The vorticity at which a superconducting disc nucleates in a non-uniform field

The linearized Ginzburg–Landau operator H = (−i∇ − A)² − 6r² acts on the continuum disc r < 1, with ∂ψ/∂r = 0 at r = 1. The field is B = 8r², plus a line of 0.5 flux quanta at the centre, where ψ vanishes, so A_φ = 0.5/r + 2r³. Which angular factor e^(imφ) has the lowest level E, and what is E?

Bounds are rounded outwards (lower ones down, upper ones up). Gaps come from the printed numbers.

The enclosed flux is Φ = 0.5 + 2r⁴ quanta, and sector m has the potential (m − Φ)²/r² − 6r². Since 0.5 ≤ Φ ≤ 2.5, any m < 0 or m > 3 has a higher potential everywhere than the nearer of those two, and can't be lowest. Put x = r² and write the radial function as r^|m − 0.5| f(x). For f > 0 obeying the boundary conditions, a sector's lowest level lies within the range of Hf/f (Barta). When its numerator and denominator are expanded in x^j(1 − x)^(n − j), with n the larger degree, Hf/f is a weighted mean of the ratios of their coefficients. Numerical solutions suggest separating the sectors at −1.

m = 1: Hf = −4x f″ − 6f′ − (8x − 4x³)f, with f′(1) = −(1/4)f(1).
  f = 4 + 2x − 3x² + x³, f′ = 2 − 6x + 3x²,
  Hf/f = (−12 + 28x − 58x² + 40x³ − 12x⁵ + 4x⁶)/(4 + 2x − 3x² + x³).
The ratios are −12/4 ≈ −3.00, −44/26 ≈ −1.69, −98/67 ≈ −1.46, −152/89 ≈ −1.71, −128/65 ≈ −1.97, −56/25 ≈ −2.24, −10/4 ≈ −2.50, all below −1.

m = 0: Hf = −4x f″ − 6f′ − (4x − 4x³)f, with f′(1) = −(1/4)f(1).
  f = 5 − x, f′ = −1,
  Hf/f = (6 − 20x + 4x² + 20x³ − 4x⁴)/(5 − x).
The ratios are 6/5 ≈ 1.20, 4/19 ≈ 0.21, −20/27 ≈ −0.74, −8/17 ≈ −0.47, 6/4 ≈ 1.50, all above −1.

m = 2: Hf = −4x f″ − 10f′ − (12x − 4x³)f, with f′(1) = −(3/4)f(1).
  f = 6 − 3x² + x³, f′ = −6x + 3x²,
  Hf/f = (12x − 54x² + 60x³ − 12x⁴ − 12x⁵ + 4x⁶)/(6 − 3x² + x³).
The ratios are 0/6 ≈ 0.00, 12/36 ≈ 0.33, 6/87 ≈ 0.07, −36/109 ≈ −0.33, −36/75 ≈ −0.48, −12/27 ≈ −0.44, −2/4 ≈ −0.50, all above −1.

m = 3: Hf = −4x f″ − 14f′ − (16x − 4x³)f, with f′(1) = −(5/4)f(1).
  f = 9 − 5x, f′ = −5,
  Hf/f = (70 − 144x + 80x² + 36x³ − 20x⁴)/(9 − 5x).
The ratios are 70/9 ≈ 7.78, 136/31 ≈ 4.39, 68/39 ≈ 1.74, 44/21 ≈ 2.10, 22/4 ≈ 5.50, all above −1.

So the ground state has m = 1. Polynomials fitted to flatten Hf/f about the numerical energies, checked exactly, for it and for m = 2, which lies about 1.73 higher:
degree | E ≥ | E ≤ | m = 2 level ≥ | ≤ | E's gap/splitting | seconds
3 | −2.22 | −1.85 | −0.46 | −0.17 | 0.21 | 0.01
4 | −2.061 | −2.021 | −0.357 | −0.275 | 0.023 | 0.01
6 | −2.0414 | −2.0402 | −0.3163 | −0.3148 | 6.9e-4 | 0.02
8 | −2.0408226 | −2.0408136 | −0.315597 | −0.315582 | 5.2e-6 | 0.03

The candidate sectors' lowest levels are about 0.284 (m = 0), −2.041 (m = 1), −0.316 (m = 2) and 3.653 (m = 3). The commutator bound H ≥ B − 6r² would claim 0, which is false here: it omits a boundary term.

The lowest sector as B is scaled, with the flux line fixed:
factor | m | lower | upper
0.3 | 1 | −2.3950 | −2.3949
0.55 | 1 | −2.4141 | −2.4140
0.85 | 1 | −2.2218 | −2.2217
1 | 1 | −2.0409 | −2.0408
1.1 | 1 | −1.8903 | −1.8902
So E is lower at factor 0.55 than at 0.3, although the field is stronger.